Closed-walk bounds for the Γ-matrix Kitaev model on a 1/6-depleted square lattice, K = (3, 3, 1, 3)

Spins 3/2, each with five anticommuting Hermitian matrices Γ that square to 1, sit on an infinite square lattice with 1/6 of its sites removed. Its 2D cell has five sites (A1, A2, B1, B2, C), and B2(−1,0) is B2 shifted by (−1,0) cells. Each cell's eight bonds form four symmetry classes:
class 1, K₁ = 3: A1–B2, A1–B2(−1,0), A2–B1, A2–B1(−1,0) (making chains)
class 2, K₂ = 3: A1–A2 (making dimers)
class 3, K₃ = 1: A1–C(0,−1), A2–C (making three-site paths)
class 4, K₄ = 3: B1–B2 (making dimers)
A site uses a different Γ for each of its bonds in H = Σ K ΓᵢΓⱼ. Bound the ground-state energy per site, e, without assuming a flux sector.

Bounds are rounded outwards (lower ones down, upper ones up), and any percentage after “over” down. Gaps come from the printed bounds.

Kitaev's mapping turns H into free Majorana fermions with conserved bond signs uᵢⱼ = −uⱼᵢ = ±1. For the best signs, e = −⟨|ε|⟩/2, averaged over the eigenvalues ε of Mᵢⱼ = iKuᵢⱼ. Row sums show |ε| ≤ 10. The moments μₙ = ⟨εⁿ⟩ count closed walks, and odd loops cancel against their reverses. Let w₁, w₂, w₃, w₄, w₅ be the mean product of iu around these loops, from −1 (π flux) to 1:
w₁: A1–A2–B1–B2, two squares a cell
w₂: A1–A2–B1–A2(1,0)–A1(1,0)–B2, one hexagon a cell
w₃: A1–B2–B1–A2–B1(−1,0)–B2(−1,0), one hexagon a cell
w₄: A1–B2–A1(1,0)–A2(1,0)–B1–A2–B1(−1,0)–B2(−1,0), two octagons a cell
w₅: A1–B2–A1(1,0)–C(1,−1)–A2(1,−1)–B1(0,−1)–A2(0,−1)–C(0,−1), one octagon a cell
With ΣK² = 28 at A1, 27 at B1 and 2 at C,
  μ₂ = 112/5
  μ₄ = 5084/5 + (1296/5)w₁
  μ₆ = 53798 + (143856/5)w₁ + (8748/5)w₂ + (8748/5)w₃
  μ₈ = 15430604/5 + (12330144/5)w₁ + (1411344/5)w₂ + (1388016/5)w₃ + (209952/5)w₄ + (1296/5)w₅

Cauchy–Schwarz gives e ≥ −√μ₂/2 ≥ −2.3665. An even polynomial that touches t = |ε| from above at 5/2 and 13/2 uses more:
  1643525 + 386364t² − 7248t⁴ + 64t⁶ − 1516320t = (2t − 5)²(2t − 13)²(389 + 72t + 4t²) ≥ 0.
Averaging gives 1516320⟨|ε|⟩ ≤ 31856921/5 − (186624/5)w₁ + (559872/5)w₂ + (559872/5)w₃, which is at most 33163289/5, at w₁ = −1, w₂ = 1 and w₃ = 1. So e ≥ −33163289/15163200 > −2.1871.

For a trial sector, take u = 1 along each bond as listed, but −1 on A2(1,0)–C(1,0), repeated by (2,0) and (0,1). Then w₁ = −1, w₂ = 1, w₃ = 1, w₄ = −1 and w₅ = −1, and this sector has μ₄ = 3788/5 and μ₆ = 28526. Hölder's inequality gives e ≤ −√(μ₂³/μ₄)/2 ≤ −1.9258, and polynomials under |ε| of degree 8, 12, 16 and 60 give −2.0408, −2.0548, −2.0570 and −2.0730. An uncertified band sum is −2.0747.

Any even polynomial above |ε| on [0, 10] bounds e from below once every loop is given its worst flux. A linear program picks one of each degree, and Sturm's theorem checks it. The last two columns describe the uncertified optimum, and like the gap they use the loop relations.
degree | loop types | e ≥ | with loop relations | relative gap to −2.0730 | touches at t | w₁, w₂, w₃, w₄
2 | 0 | −2.3665 | −2.3665 | 14% | 4.7 | –
4 | 1 | −2.3001 | −2.3001 | 11% | 4.4, 10.0 | −1
6 | 3 | −2.1847 | −2.1847 | 5.4% | 2.7, 6.3 | −0.96, 1, 1
8 | 5 | −2.1746 | −2.1746 | 4.9% | 2.4, 6.1, 10.0 | −1, 1, 1, −1
10 | 10 | −2.1554 | −2.1475 | 3.6% | 1.9, 5.5, 7.2 | −0.95, 1, 1, −0.95
12 | 25 | −2.1510 | −2.1340 | 2.9% | 1.5, 5.0, 6.8, 10.0 | −0.95, 1, 1, −0.95
14 | 60 | −2.1440 | −2.1167 | 2.1% | 1.0, 4.3, 6.4, 8.2 | −0.99, 1, 1, −0.99
16 | 172 | −2.1427 | −2.1102 | 1.8% | 0.9, 4.2, 6.3, 7.8, 10.0 | −0.98, 1, 1, −0.98
Loops of types 1 and 2 merge into one of type 4, whose sign is their product. That relation requires −w₁ + w₂ + w₄ ≤ 1. Without the relations, the optimum at degree 10 has w₁ = −1, w₂ = 1 and w₄ = −0.46, which makes the left side 1.54.

The best lower bound is the table's entry for degree 16 with loop relations, from a separate polynomial that isn't printed. So −2.1102 ≤ e ≤ −2.0730. At degree 16 with the loop relations, w₁ ≥ −0.63 would force e ≥ −2.0727, so over 81% of those squares have π flux; and w₂ ≤ 0.38 would force e ≥ −2.0725, so over 69% of those hexagons have zero flux; and w₃ ≤ 0.41 would force e ≥ −2.0726, so over 70% of those hexagons have zero flux. Only w₁, w₂ and w₃ were tested in this way.